Matching powers in a factorization for a well with exponential walls

(a) A particle on the line has H = −d²/dx² + V with V = 9e^(−2x) − (15/4)e^x + 4e^(2x) (ħ²/2m = 1). E₀ is its lowest energy. Choose the factorization so as to cancel as much of V as possible. Does it give E₀ exactly?
(b) As in (a), with V = 9e^(−2x) − (7/2)e^x + 4e^(2x).
(c) As in (a), with V = 9e^(−2x) − (5/2)e^x + 4e^(2x).

Bounds are rounded outwards (lower ones down, upper ones up). Gaps and percentages come from the rounded numbers as printed.

(a) Put y = e^(−x) > 0, so that y′ = −y and V = 9y² − 15/(4y) + 4/y².

For real W(x), integrating ‖ψ′ + Wψ‖² by parts gives H = A†A + U, with A = d/dx + W and U = V + W′ − W². As A†A ≥ 0, E₀ ≥ inf U, and a number lies under U if the difference can be written with no negative term. Take W = ay + b + k/y, and cancel the coefficients in U of
  y²: 9 − a² = 0, take a = −3
  y: −2ab − a = 6b + 3 = 0, so b = −1/2
  1/y²: 4 − k² = 0, take k = 2

With W = −3y − 1/2 + 2/y,
  W′ = 3y + 2/y and W² = 9y² + 3y − 47/4 − 2/y + 4/y²
  U = 47/4 + 1/(4y)
  y(U − 47/4) = 1/4 ≥ 0
so E₀ ≥ 47/4 = 11.75, though not with equality, as U isn't constant.

It pays to cancel less. For W = −3y − 7/15 + 2/y,
  W′ = 3y + 2/y and W² = 9y² + 14y/5 − 2651/225 − 28/(15y) + 4/y²
  U = y/5 + 2651/225 + 7/(60y)
  y(U − 5437/450) = y²/5 − 3y/10 + 7/60 = (1/5)(y − 3/4)² + 1/240 ≥ 0
so E₀ ≥ 5437/450 > 12.082.

Upper bound. The mean energy of any trial state is at least E₀. Take ψ = φ = y⁶ e^(−8y), so that ψ′/φ = 8y − 6. Averaging over the normalized φ², ⟨yⁿ⁺¹⟩/⟨yⁿ⟩ = (n + 12)/16, so ⟨1/y²⟩ = 128/55, ⟨1/y⟩ = 16/11, ⟨y⟩ = 3/4 and ⟨y²⟩ = 39/64. Then
  kinetic = ⟨64y² − 96y + 36⟩ = 39 − 72 + 36 = 3
  potential = ⟨9y² − 15/(4y) + 4/y²⟩ = 351/64 − 60/11 + 512/55 = 32873/3520
and E₀ ≤ 3 + 32873/3520 = 43433/3520 < 12.339.

So 12.082 ≤ E₀ ≤ 12.339, a gap of 5.2% of the zero-point energy (4.94). Numerically (uncertified) E₀ ≈ 12.1030. On the same scale the lower bounds 11.750 and 12.082 miss it by 7.1% and 0.43%, and the upper by 4.8%.

(b) Put y = e^(−x) > 0, so that y′ = −y and V = 9y² − 7/(2y) + 4/y².

Take W = ay + b + k/y, and cancel the coefficients in U of
  y²: 9 − a² = 0, take a = −3
  y: −2ab − a = 6b + 3 = 0, so b = −1/2
  1/y²: 4 − k² = 0, take k = 2

With W = −3y − 1/2 + 2/y,
  W′ = 3y + 2/y and W² = 9y² + 3y − 47/4 − 2/y + 4/y²
  U = 47/4 + 1/(2y)
  y(U − 47/4) = 1/2 ≥ 0
so E₀ ≥ 47/4 = 11.75, though not with equality, as U isn't constant.

It pays to cancel less. For W = −3y − 11/25 + 2/y,
  W′ = 3y + 2/y and W² = 9y² + 66y/25 − 7379/625 − 44/(25y) + 4/y²
  U = 9y/25 + 7379/625 + 13/(50y)
  y(U − 62/5) = 9y²/25 − 371y/625 + 13/50 = (9/25)(y − 5/6)² + 4y/625 + 1/100 ≥ 0
so E₀ ≥ 62/5 = 12.4.

Upper bound. Take ψ = φ = y⁶ e^(−15y/2), so that ψ′/φ = 15y/2 − 6. Averaging over the normalized φ², ⟨yⁿ⁺¹⟩/⟨yⁿ⟩ = (n + 12)/15, so ⟨1/y²⟩ = 45/22, ⟨1/y⟩ = 15/11, ⟨y⟩ = 4/5 and ⟨y²⟩ = 52/75. Then
  kinetic = ⟨225y²/4 − 90y + 36⟩ = 39 − 72 + 36 = 3
  potential = ⟨9y² − 7/(2y) + 4/y²⟩ = 156/25 − 105/22 + 90/11 = 5307/550
and E₀ ≤ 3 + 5307/550 = 6957/550 < 12.650.

So 12.400 ≤ E₀ ≤ 12.650, a gap of 5.1% of the zero-point energy (4.95). Numerically (uncertified) E₀ ≈ 12.4536. On the same scale the lower bounds 11.750 and 12.400 miss it by 14% and 1.1%, and the upper by 4.0%.

(c) Put y = e^(−x) > 0, so that y′ = −y and V = 9y² − 5/(2y) + 4/y².

Take W = ay + b + k/y, and cancel the coefficients in U of
  y²: 9 − a² = 0, take a = −3
  y: −2ab − a = 6b + 3 = 0, so b = −1/2
  1/y²: 4 − k² = 0, take k = 2

With W = −3y − 1/2 + 2/y,
  W′ = 3y + 2/y and W² = 9y² + 3y − 47/4 − 2/y + 4/y²
  U = 47/4 + 3/(2y)
  y(U − 47/4) = 3/2 ≥ 0
so E₀ ≥ 47/4 = 11.75, though not with equality, as U isn't constant.

It pays to cancel less. For W = 7/(4y) − 3y,
  W′ = 3y + 7/(4y) and W² = 9y² − 21/2 + 49/(16y²)
  U = 3y + 21/2 − 3/(4y) + 15/(16y²)
  y²(U − 107/8) = 3y³ − 23y²/8 − 3y/4 + 15/16 = (y − 3/4)²(3y + 13/8) + 3/128 ≥ 0
so E₀ ≥ 107/8 > 13.37.

Upper bound. Take ψ = φ = y⁵ e^(−6y), so that ψ′/φ = 6y − 5. Averaging over the normalized φ², ⟨yⁿ⁺¹⟩/⟨yⁿ⟩ = (n + 10)/12, so ⟨1/y²⟩ = 2, ⟨1/y⟩ = 4/3, ⟨y⟩ = 5/6 and ⟨y²⟩ = 55/72. Then
  kinetic = ⟨36y² − 60y + 25⟩ = 55/2 − 50 + 25 = 5/2
  potential = ⟨9y² − 5/(2y) + 4/y²⟩ = 55/8 − 10/3 + 8 = 277/24
and E₀ ≤ 5/2 + 277/24 = 337/24 < 14.05.

So 13.37 ≤ E₀ ≤ 14.05, a gap of 14% of the zero-point energy (5.00). Numerically (uncertified) E₀ ≈ 13.834. On the same scale the lower bounds 11.75 and 13.37 miss it by 42% and 9.3%, and the upper by 4.3%.